Lattice gas on the bcc lattice, with a hard core, V₇ and V₈

The infinite bcc lattice consists of the integer points (x, y, z) with all three coordinates even or all odd, with metric R² = x² + y² + z². Each site has an occupation n = 0 or 1, and H = Σ V nᵢnⱼ, counting each pair once, with couplings labelled by symmetry class. No two particles may form a pair of class 1, 2, 3, 4, 5 or 6.

class | R² | example | pairs per site
1 | 3 | (0,0,0) to (1,1,1) | 4
2 | 4 | (0,0,0) to (2,0,0) | 3
3 | 8 | (0,0,0) to (2,2,0) | 6
4 | 11 | (0,0,0) to (3,1,1) | 12
5 | 12 | (0,0,0) to (2,2,2) | 4
6 | 16 | (0,0,0) to (4,0,0) | 3
7 | 19 | (0,0,0) to (3,3,1) | 12
8 | 20 | (0,0,0) to (4,2,0) | 12

Bound the least energy per site E₀ at each density θ from 0 to close packing, for (V₇, V₈) = (1, −1) and (−1, 1).

With spatial averages θ = ⟨n⟩ and P = ⟨nᵢnⱼ⟩, the energy per site is E = 12V₇P₇ + 12V₈P₈. An inequality that holds in every state of a small cluster can be averaged over all the cluster's symmetry images. That makes it a linear constraint on these moments in any configuration, periodic or not. Below, a, b, c, … are the values on a cluster's sites, in order, and brackets give the classes of their pairs. Coexisting domains of two structures attain the chord between their points (θ, E). Kanamori's method proves a chord to be E₀ by writing E minus the chord as a sum of nonnegative terms.

For (1, −1), E = 12P₇ − 12P₈. A search of periodic cells suggests these structures, with moments (θ, P₇, P₈):
I: the empty lattice; (0, 0, 0); E = 0
II: particles only where 4x + y + 2z ≡ 0 mod 18 (18-site cell, space group R-3); (1/18, 0, 1/72); E = −1/6
III: particles only where 6x + 5y + 3z ≡ 0 mod 15 (15-site cell, space group I4/m); (1/15, 1/45, 1/90); E = 2/15

On the 5-site cluster a (0,−2,0), b (−2,0,0), c (2,0,0), d (0,2,0), e (0,0,4) [ab, ac, ad, bc, bd, cd excluded; ae, be, ce, de in class 8], the integer N = a+b+c+d−e has ⟨N⟩ = 3θ and ⟨N²⟩ = 5θ − 8P₈, so N(N−1) ≥ 0 gives L₁ = θ − 4P₈ ≥ 0.
Chord I–II is exact, as E + 3θ = 3L₁ + 12P₇ ≥ 0.
On the 22-site cluster a (0,0,−2), b (2,0,−2), c (0,2,−2), d (1,−1,−1), e (−1,1,−1), f (1,1,−1), g (0,−2,0), k (2,−2,0), l (−2,0,0), m (2,0,0), o (−2,2,0), p (0,2,0), r (2,2,0), s (−1,−1,1), t (1,−1,1), u (−1,1,1), v (0,−2,2), w (−2,0,2), β (0,0,2), γ (2,0,2), ζ (0,2,2), η (2,2,2), add these lines, whose means follow the arrows:
  6η + 3(b + c + k + o + v + w) → 24θ
  −3(bs + bu + cs + ct + do + dw + ek + ev + fv + fw + ku + ot) → −36P₇
  −3(av + aw + bl + bβ + cg + cβ + go + kl + kp + mo + mw + pv) − 6(bη + cη + kη + oη + vη + wη) → −72P₈
  bo + bv + ck + cw + kw + ov − (bζ + cγ + kζ + oγ + rv + rw) → 0, in a further class 9, with R² = 24
Over 108 allowed states the least sum is 0, so L₂ = 2θ − 3P₇ − 6P₈ ≥ 0.
On a (0,0,−2), b (2,0,−2), c (0,2,−2), d (−1,−1,−1), e (1,−1,−1), f (−1,1,−1), g (1,1,−1), k (3,1,−1), l (1,3,−1), m (0,−2,0), o (2,−2,0), p (−2,0,0), r (0,0,0), s (2,0,0), t (−2,2,0), u (0,2,0), v (2,2,0), w (−1,−1,1), β (1,−1,1), γ (−1,1,1), ζ (1,1,1), η (3,1,1), κ (1,3,1), ξ (0,0,2), π (2,0,2), ρ (0,2,2), add:
  −(o + t) − 2(a + b + c + e + f + g + r + s + u + v + β + γ + ζ + ξ + π + ρ) → −34θ
  2(bγ + bκ + cβ + cη + eρ + fπ + kρ + lπ) + et + fo + oγ + tβ − 2(km + lp + mη + pκ) → 12P₇
  2(aπ + aρ + bξ + cξ) + ou + st − (mt + op) − 2(dk + dl + wη + wκ) → 0, in class 8
  2(bρ + cπ) + bt + co + oρ + tπ − 2(dη + dκ + kw + lw) → 0, in class 9
  2(kt + lo + oκ + tη) − 2(kp + lm + mκ + pη) → 0, in a further class 10, with R² = 27
Over 106 allowed states the least sum is −2, so L₃ = 1 − 17θ + 6P₇ ≥ 0.
On the sites of L₃, add:
  4(m + p) + 2(d + w) − (o + t) − 2(a + b + c + e + f + g + k + l + r + s + u + v + β + γ + ζ + η + κ + ξ + π + ρ) → −30θ
  4(bκ + cη + kρ + lπ) + 2(aη + aκ + bγ + cβ + eρ + fπ + kξ + lξ) + et + fo + oγ + tβ − 2(bw + cw + dv + dπ + dρ + km + lp + mη + pκ + vw) → 16P₇
  2(aπ + aρ + bξ + cξ + eκ + fη + kγ + lβ) + ou + st − 2(dk + dl + wη + wκ) − 4(bp + cm + mv + mρ + pv + pπ) − 5(mt + op) → −24P₈
  2(bρ + cπ) + bt + co + oρ + tπ − 2(dη + dκ + kw + lw) → 0, in class 9
  4(kt + lo + oκ + tη) − 4(kp + lm + mκ + pη) → 0, in class 10
Over 106 allowed states the least sum is −2, so L₄ = 1 − 15θ + 8P₇ − 12P₈ ≥ 0.
Chord II–III is not proved: E − (27θ − 53/31) = (2/31)L₂ + (23/31)L₃ + (30/31)L₄ ≥ 0 falls 4/93 short, at moments (2/31, 1/62, 5/372) for which no structure was found.
On the tetrahedron a (2,0,0), b (0,2,0), c (0,0,2), d (3,3,3) [ab, ac, bc excluded; ad, bd, cd in 7], N = a+b+c−d has ⟨N⟩ = 2θ and ⟨N²⟩ = 4θ − 6P₇, so N(N−1) ≥ 0 gives L₅ = θ − 3P₇ ≥ 0.
Also 1/15 − θ = (1/15)L₃ + (2/15)L₅, so III is close-packed.

A linear program at fixed θ also bounds E₀, starting from the range that the one-site moment leaves each term alone (Fréchet's inequalities). The table gives its bound at the θ of II and III as larger clusters are admitted, and the worst gap there, relative to |E| = 1/6 of II.

θ | 1/18 | 1/15 | gap
each term alone (Fréchet) | −2/3 | −4/5 | 560%
plus L on ≤ 4 sites | −2/3 | −4/5 | 560%
plus L on ≤ 5 sites | −1/6 | −1/5 | 200%
plus L on ≤ 22 sites | −1/6 | −1/5 | 200%
plus L on ≤ 26 sites | −1/6 | 2/15 | 0

For (−1, 1), E = −12P₇ + 12P₈. The candidates are:
I: θ = 0, E = 0
IV: particles only at (0,0,0), with periods (3,3,1), (1,−3,3), (−3,1,3) (20-site cell, space group R-3m); (1/20, 1/80, 0); E = −3/20
III: θ = 1/15, E = −2/15

On a (0,0,−2), b (2,0,−2), c (0,2,−2), d (2,2,−2), e (−1,−1,−1), f (3,−1,−1), g (−1,3,−1), k (3,3,−1), l (0,0,0), m (2,0,0), o (0,2,0), p (2,2,0), r (−1,−1,1), s (3,−1,1), t (−1,3,1), u (3,3,1), v (0,0,2), w (2,0,2), β (0,2,2), γ (2,2,2), add:
  e + f + g + k + r + s + t + u → 8θ
  −(ak + as + at + bg + br + bu + cf + cr + cu + de + ds + dt + ep + ew + eβ + fo + fv + fγ + gm + gv + gγ + kl + kw + kβ + lu + mt + os + pr + rγ + sβ + tw + uv) → −32P₇
  2(aw + aβ + bv + bγ + cv + cγ + dw + dβ) → 16P₈
Over 155 allowed states the least sum is 0, so L₆ = θ − 4P₇ + 2P₈ ≥ 0.
Chord I–IV is exact, as E + 3θ = 3L₆ + 6P₈ ≥ 0.
On a (0,0,−2), b (2,0,−2), c (−1,−1,−1), d (1,−1,−1), e (3,−1,−1), f (−1,1,−1), g (1,1,−1), k (3,1,−1), l (0,−2,0), m (2,−2,0), o (0,0,0), p (2,0,0), r (0,2,0), s (2,2,0), t (−1,−1,1), u (1,−1,1), v (3,−1,1), w (−1,1,1), β (1,1,1), γ (3,1,1), ζ (0,0,2), η (2,0,2), κ (0,2,2), ξ (2,2,2), add:
  κ + ξ − (a + b + c + d + e + f + g + k + l + m + o + p + r + s + t + u + v + w + β + γ + ζ + η) → −20θ
  av + aγ + bt + bw + cs + cη + er + eζ + fm + fη + kl + kζ + lγ + mw + rv + st − (cκ + dκ + dξ + eξ + fξ + kκ + tξ + vκ) → 8P₇
  2(ck + cv + ef + et) + aη + bζ + fγ + kw + ls + mr + tγ + vw → 16P₈
  cγ + ew + fv + kt − (aξ + bκ + lξ + mκ) → 0, in class 9
Over 83 allowed states the least sum is −1, so L₇ = 1 − 20θ + 8P₇ + 16P₈ ≥ 0.
Chord IV–III is not proved: E − (θ − 2/9) = (31/9)L₆ + (2/9)L₇ + (14/9)P₈ ≥ 0 falls 1/45 short, at moments (1/18, 1/72, 0) for which no structure was found.
At θ = 1/20 the linear program's bound, with Fréchet's inequalities always kept, drops from −3/20 to −1/5 without L₆. No other single L matters there.

The searches whose results were kept took 4 s.